A moment hierarchy for spins 1 on a ring of 4 linked triangles

All 12 sites have spin s = 1. H = Σ J Sᵢ·Sⱼ over 16 bonds:
J = 4 on 1–12, 3–4, 6–7, 9–10
J = 2 on 1–2, 2–3, 4–5, 5–6, 7–8, 8–9, 10–11, 11–12
J = −1 on 1–3, 4–6, 7–9, 10–12
It has 531,441 states and 8 site symmetries. Enclose its ground-state energy E₀.

Bounds are rounded outwards (lower ones down, upper ones up). Gaps and percentages come from the printed bounds.

Luttinger–Tisza. As a matrix, J + diag(μ) ⪰ 0 for μ = 7 on {1,3,4,6,7,9,10,12} and 4 on {2,5,8,11}. Then H + ½Σ μSᵢ² is a sum of squares, and E₀ ≥ −½Σ μ s(s+1) = −½(8×7×2 + 4×4×2) ≥ −72.000. With s² instead, unentangled states have ⟨H⟩ ≥ −36.000.

Or split H into solvable pieces and their symmetry images, and add up the minima. S(A) sums the spins on the sites A:
  2 S₁·S(2,12) ≥ −2×1×(2 + 1) = −6 [8 images]
  −S₁·S₃ ≥ −1×1 = −1; likewise S₄·S₆, S₇·S₉ and S₁₀·S₁₂
Pairs in several pieces get their full J: 2×2 = 4 on 1–12 (and pairs equivalent by symmetry). So E₀ ≥ −8×6 − 4×1 = −52. Luttinger–Tisza's optimum would make 2 S₁·S(2,12) ≈ −8.0, below its minimum.

From above, couple spins of sizes a and b to c (a ⊗ b → c), step by step. In a coupled state Sᵢ acts as gᵢS(A) (projection theorem), with g = 1 at first. Joining A to B adds the energy K times the product S(A)·S(B), where K = Σ J gᵢgⱼ over the bonds between them:
  Align S(1,11) to 2: g = 1/2.
  Align S(2,4) to 2: g = 1/2.
  Align S(5,7) to 2: g = 1/2.
  Align S(8,10) to 2: g = 1/2.
  S(8,10) with S₉, 2 ⊗ 1 → 1: product (2 − 6 − 2)/2 = −3, K = 2×(1/2) + 4×(1/2) = 3, energy −9; g scales by (6 − 3)/2 = 3/2 and −1/2.
  S(2,4) with S₃, 2 ⊗ 1 → 1: product (2 − 6 − 2)/2 = −3, K = 2×(1/2) + 4×(1/2) = 3, energy −9; g scales by (6 − 3)/2 = 3/2 and −1/2.
  S(2,3,4) with S(8,9,10), 1 ⊗ 1 → 2: product (6 − 2 − 2)/2 = 1, K = 0, energy 0; g scales by 1/2 and 1/2.
  S(5,7) with S₆, 2 ⊗ 1 → 1: product (2 − 6 − 2)/2 = −3, K = 2×(1/2) + 4×(1/2) = 3, energy −9; g scales by (6 − 3)/2 = 3/2 and −1/2.
  S(2,3,4,8,9,10) with S(5,6,7), 2 ⊗ 1 → 1: product (2 − 6 − 2)/2 = −3, K = 2×2×(3/8)×(3/4) − 1×(−1/2)×(3/8) − 1×(−1/4)×(3/4) = 1.5, energy −4.5; g scales by (6 − 3)/2 = 3/2 and −1/2.
  S(2…10) with S₁₂, 1 ⊗ 1 → 2: product (6 − 2 − 2)/2 = 1, K = −1×(9/16) = −0.5625, energy −0.5625; g scales by 1/2 and 1/2.
  S(1,11) with S(2…10,12), 2 ⊗ 2 → 0: product (0 − 6 − 6)/2 = −6, K = 2×2×(9/32)×(1/2) − 1×(−3/16)×(1/2) + 4×(1/2)×(1/2) + 2×(1/2)×(1/2) = 69/32, energy −12.9375.
So E₀ ≤ −3×9 − 4.5 − 0.5625 − 12.9375 = −45, with S = 0.

Matrix-product states of spin 0 keeping 10, 30 and 100 multiplets (0.7 s) certify E₀ ≤ −48.514, −48.532 and −48.532. From below, minimize ⟨H⟩ over moments that obey ⟨O†O⟩ ≥ 0 for O in a growing span of operators, and two commutator conditions that any ground state meets. Quadratics are Sᵢ·Sⱼ, Sᵢ×Sⱼ and the symmetric traceless tensors SᵢᵃSⱼᵇ (also with i = j). Gaps are relative to the best trial energy, −48.532:
  the identity and the 12 spins, which is Luttinger–Tisza with the best μ (12 moments, <0.1 s): E₀ ≥ −72.000, gap 48%
  + quadratics on the 16 bonds (95 moments, <0.1 s): E₀ ≥ −49.863, gap 2.7%
  + quadratics on 32 pairs within distance 2 (210 moments, 0.2 s): E₀ ≥ −49.329, gap 1.6%
  + quadratics on all 66 pairs (321 moments, 0.4 s): E₀ ≥ −49.003, gap 0.97%
  + ⟨[H, Sᵢ·Sⱼ×Sₖ]⟩ = 0 (321 moments, 0.4 s): E₀ ≥ −48.950, gap 0.86%
  + ⟨[O†, [H, O]]⟩ ≥ 0 (321 moments, 1 s): E₀ ≥ −48.861, gap 0.68%
  + Sᵢ(Sⱼ·Sₖ) and Sᵢ·Sⱼ×Sₖ on connected sites (809 moments, 2 s): E₀ ≥ −48.634, gap 0.21%
So −4.0529 ≤ E₀/12 ≤ −4.0443. Entanglement gains at least −36 + 48.532 = 12.532, and the enclosure's width, 0.102, is 0.81% of that.

The quadratics gain 22.997 in reaching −49.003. That bound falls to −49.991 (4% of the gain lost) without Sᵢ·Sⱼ, falls to −57.144 (35% of the gain lost) without Sᵢ×Sⱼ and falls to −49.061 (under 1% of the gain lost) without the tensors.

Uncertified mean ⟨Sᵢ·Sⱼ⟩ in the last relaxation (trial state in brackets), for 50 of the 66 pairs:
  distance 1: −1.335 (−1.326) on 8 pairs like 1–2, 0.752 (0.754) on 4 pairs like 1–3, −1.517 (−1.519) on 4 pairs like 1–12
  distance 2: −0.680 (−0.687) on 8 pairs like 1–4, 0.865 (0.868) on 8 pairs like 1–11
  distance 3: 0.629 (0.639) on 8 pairs like 1–5, −0.527 (−0.539) on 4 pairs like 1–6
  distance 4: 0.511 (0.524) on 4 pairs like 1–7
  distance 5: 0.636 (0.651) on 2 pairs like 2–8
The pieces' gap of 7.1% arises as the trial state's unrounded correlations give 2 S₁·S(2,12) ≈ −5.69 against −6 and −S₁·S₃ ≈ −0.75 against −1.

With ⟨H⟩ at most the trial energy, quadratics and commutators certify that in any ground state ⟨Sᵢ·Sⱼ⟩, averaged over the 4 pairs like 1–3, is in [0.682, 0.805], out of [−2, 1]. Likewise S(S+1) ≤ 1, so the total spin is 0. As no loop is frustrated, Lieb–Mattis agrees.